Two spin-½ fermions in a triple well, in one dimension

Two spin-½ fermions (ħ = m = 1) move in the continuum on the whole line, in the potential v(x) = −2 exp(−(x + 2.5)²/0.5625) − 2 exp(−x²/0.5625) − 3 exp(−(x − 2.5)²/0.5625). They have the softened dipolar repulsion w(r) = 1/(r² + 0.5625)^(3/2). E is the lowest singlet, and E′ the lowest triplet.

Bounds, including those on v, orbital energies and Onsager's cost, are rounded outwards (lower ones down, upper ones up). Tabulated gaps come from the printed numbers.

Cutting the line at ±8 with Neumann conditions can only lower E, and v ≥ −0.001 outside. With one or two particles out there, their repulsion dropped and the rest bounded as below, the energy is at least −1.712 − 0.001 = −1.713 or −2 × 0.001 = −0.002. So a lower bound for |x| < 8 holds on the whole line, up to −1.713.

Inside the cuts, orbitals 1 to 4 have energies of at least −1.712, −1.097, −0.890, −0.017. Dropping w gives E ≥ −2 × 1.712 = −3.424.

Onsager: w is positive definite, so the two particles with countercharges 0.3, 0.3 and 0.7 at −2.5, 0 and 2.5 have energy ≥ 0, self-terms included. In place of their repulsion, v gains 0.3w(|x + 2.5|) + 0.3w(|x|) + 0.7w(|x − 2.5|), at a cost of ½(2 + 0.3² + 0.3² + 0.7²)w(0) + 0.3w(2.5) + 0.21w(5) ≤ 3.183. The new levels inside the cuts give E ≥ −2 × 0.667 − 3.183 = −4.517, worse than dropping w.

A preliminary trial state gives E ≤ −2.77. Bazley's inequality w ≥ P[P(w + c)⁻¹P]⁻¹P − c holds for any projection P and shift c > 0. If P keeps the orbital products with energy under the cutoff −2.77 + c, all others stay at or above −2.77, and a finite matrix gives the bound. For the orbitals (1,1) alone, ⟨w⟩ ≈ 1.338 would become 1/0.5825 − 0.7 ≈ 1.017 at c = 0.7. The cutoff −2.07 keeps (1,1), (1,2), (1,3) and (2,2), where 1/(w + 0.7) ≈ [[0.582, −0.089, −0.082, −0.014], [−0.089, 1.322, −0.099, 0.052], [−0.082, −0.099, 1.293, 0.030], [−0.014, 0.052, 0.030, 0.927]]. From unrounded entries and orbital energies, H becomes [[−2.370, 0.126, 0.121, 0.015], [0.126, −2.737, 0.068, −0.043], [0.121, 0.068, −2.514, −0.028], [0.015, −0.043, −0.028, −1.812]], which gives −2.782. The best trial state's main configurations in the first eight orbitals have these uncertified weights.
orbitals | energy | in that matrix's lowest state | in the best trial state (hard-wall orbitals)
(1,2) | −1.712 − 1.097 = −2.809 | 0.9161 | 0.9232
(1,1) | −2 × 1.712 = −3.424 | 0.0669 | 0.0467
(1,3) | −1.712 − 0.890 = −2.602 | 0.0151 | 0.0238
(2,2) | −2 × 1.097 = −2.194 | 0.0019 | 0.0020
(2,3) | −1.097 − 0.890 = −1.987 | left out | 0.0015
(1,4) | −1.712 − 0.017 = −1.729 | left out | 0.0013
(3,3) | −2 × 0.890 = −1.780 | left out | 0.0006
all others | – | under 0.0005 | 0.0009

Rayleigh–Ritz with walls at ±8 gives upper bounds, and gaps are relative to w's effect, 0.647.
c | cutoff | Neumann states | lower | upper | gap | time
0.7 | −2.07 | 4 | −2.782 | −2.768 | 2.2% | 40 ms
1.5 | −1.27 | 10 | −2.7782 | −2.7748 | 0.53% | 50 ms
3 | 0.23 | 34 | −2.77710 | −2.77612 | 0.15% | 50 ms
10 | 7.23 | 190 | −2.776845 | −2.776816 | 0.0045% | 90 ms
30 | 27.23 | 610 | −2.7768379 | −2.7768354 | 0.00039% | 0.49 s
So −2.7768379 ≤ E ≤ −2.7768354. Even without w, the enclosures of the orbital energies would leave a gap of 7.8×10⁻⁷. The trial state has ⟨w⟩ ≈ 0.0490 and largest natural occupations 1.251, 0.745, 0.003, under 0.001, with 0.62, 0.38 and 1.00 particles nearest to x = −2.5, 0 and 2.5.

The same method encloses the other state.
state | bound without w (inside the cuts) | main orbitals and weight | lower | upper | minus E
lowest triplet | −2.809 | (1,2), 96% | −2.769734 | −2.769715 | [0.0071014, 0.0071229]

Other repulsions give:
w | E | E′ − E
0.1/(r² + 0.5625)^(3/2) | [−3.29186, −3.29185] | [0.48817, 0.48819]
0.25/(r² + 0.5625)^(3/2) | [−3.10443, −3.10441] | [0.30754, 0.30758]
0.5/(r² + 0.5625)^(3/2) | [−2.85969, −2.85967] | [0.07299, 0.07302]
1.5/(r² + 0.5625)^(3/2) | [−2.75845, −2.75844] | [0.00244, 0.00246]